Relaxation rate of a birth–death process with inflow

A count n = 0, 1, 2, … rises by one at rate b(n) = 6 (inflow) and falls by one at rate d(n) = n + 16 min(n, 2) (decay + service). Bound the generator's gap Δ, with no cut-off on n.

Bounds are rounded outwards (lower ones down, upper ones up), and the constant B in Hardy's inequality is rounded up. Percentages come from the printed bounds.

For any observable f, the differences f(n+1) − f(n) decay under a tridiagonal matrix whose row n is −d(n), a(n) = b(n) + d(n+1), −b(n+1). Constants drop out, so its lowest level is Δ. A positive trial vector with successive ratios v(n) gives Chen's Barta-type bound Δ ≥ inf κ(n), κ = a(n) − d(n)/v(n−1) − b(n+1)v(n).
With v = 1, κ = 1 for n ≥ 2, and runs 17, 17, 1, 1, 1, 1, …. Its least value is at n = 2, so Δ ≥ 1.
With v = 17/9, κ = (24n + 547)/51 for n ≥ 2, and runs 35/3, 59/3, 35/3, 619/51, 643/51, 667/51, …. Its least value is at n = 0, so Δ ≥ 35/3.

From π(n+1)/π(n) = b(n)/d(n+1), the equilibrium π runs 0.700, 0.247, 0.044, 0.0075, …, with median 0. Hardy's inequality gives Δ ≥ 1/(4B), where B is the largest product of a tail's probability and the resistance Σ1/(πb) between it and the median. From the unrounded π, the largest is 0.300 × 0.238 for n ≥ 1. So Δ ≥ 1/(4 × 0.0714) ≥ 3.50.

To force κ ≥ x, take p(n) = b(n+1)v(n) from the pivots p(n) = a(n) − x − b(n)d(n)/p(n−1):
n | b | d | a | p at x = 13.8, rounded down | at 14, up
0 | 6 | 0 | 23 | 9.2 | 9
1 | 6 | 17 | 40 | 15.1 | 14.7
2 | 6 | 34 | 41 | 13.6 | 13.2
3 | 6 | 35 | 42 | 12.7 | 12.1
4 | 6 | 36 | 43 | 12.1 | 11.2
5 | 6 | 37 | 44 | 11.8 | 10.2
6 | 6 | 38 | 45 | 11.8 | 8.65
7 | 6 | 39 | 46 | 12.3 | 4.95
8 | 6 | 40 | 47 | – | −15.4
As p(7) ≥ 2b(8), continue with v = 2. Then κ(8 + j) − 13.8 ≥ 0.5j + 1.2 ≥ 0, so Δ ≥ 13.8. The pivot −15.4 shows that a finite block has a level at or below 14, so Δ ≤ 14.

The same two tests, with x optimized:
pivots kept | tail v | Δ ≥ | Δ ≤ | width over the best upper bound | seconds
2 | 19/8 | 12.4 | 18.3 | 42% | 0.02
4 | 23/10 | 13.54 | 15.4 | 13% | 0.02
6 | 2 | 13.830 | 14.33 | 3.6% | 0.02
9 | 7/4 | 13.8910 | 13.946 | 0.40% | 0.02
11 | 5/3 | 13.8937 | 13.9030 | 0.067% | 0.02
13 | 11/7 | 13.8941 | 13.8954 | 0.0094% | 0.02
15 | 14/9 | 13.8941 | 13.8943 | 0.0014% | 0.02

So 13.8941 ≤ Δ ≤ 13.8943, a width of 0.0014% of the upper bound. Hardy reaches 25% of that bound, and v = 17/9 reaches 84%. The test function n has ⟨b⟩/Var n ≈ 6.000/0.3835, about 1.13 times that bound (uncertified).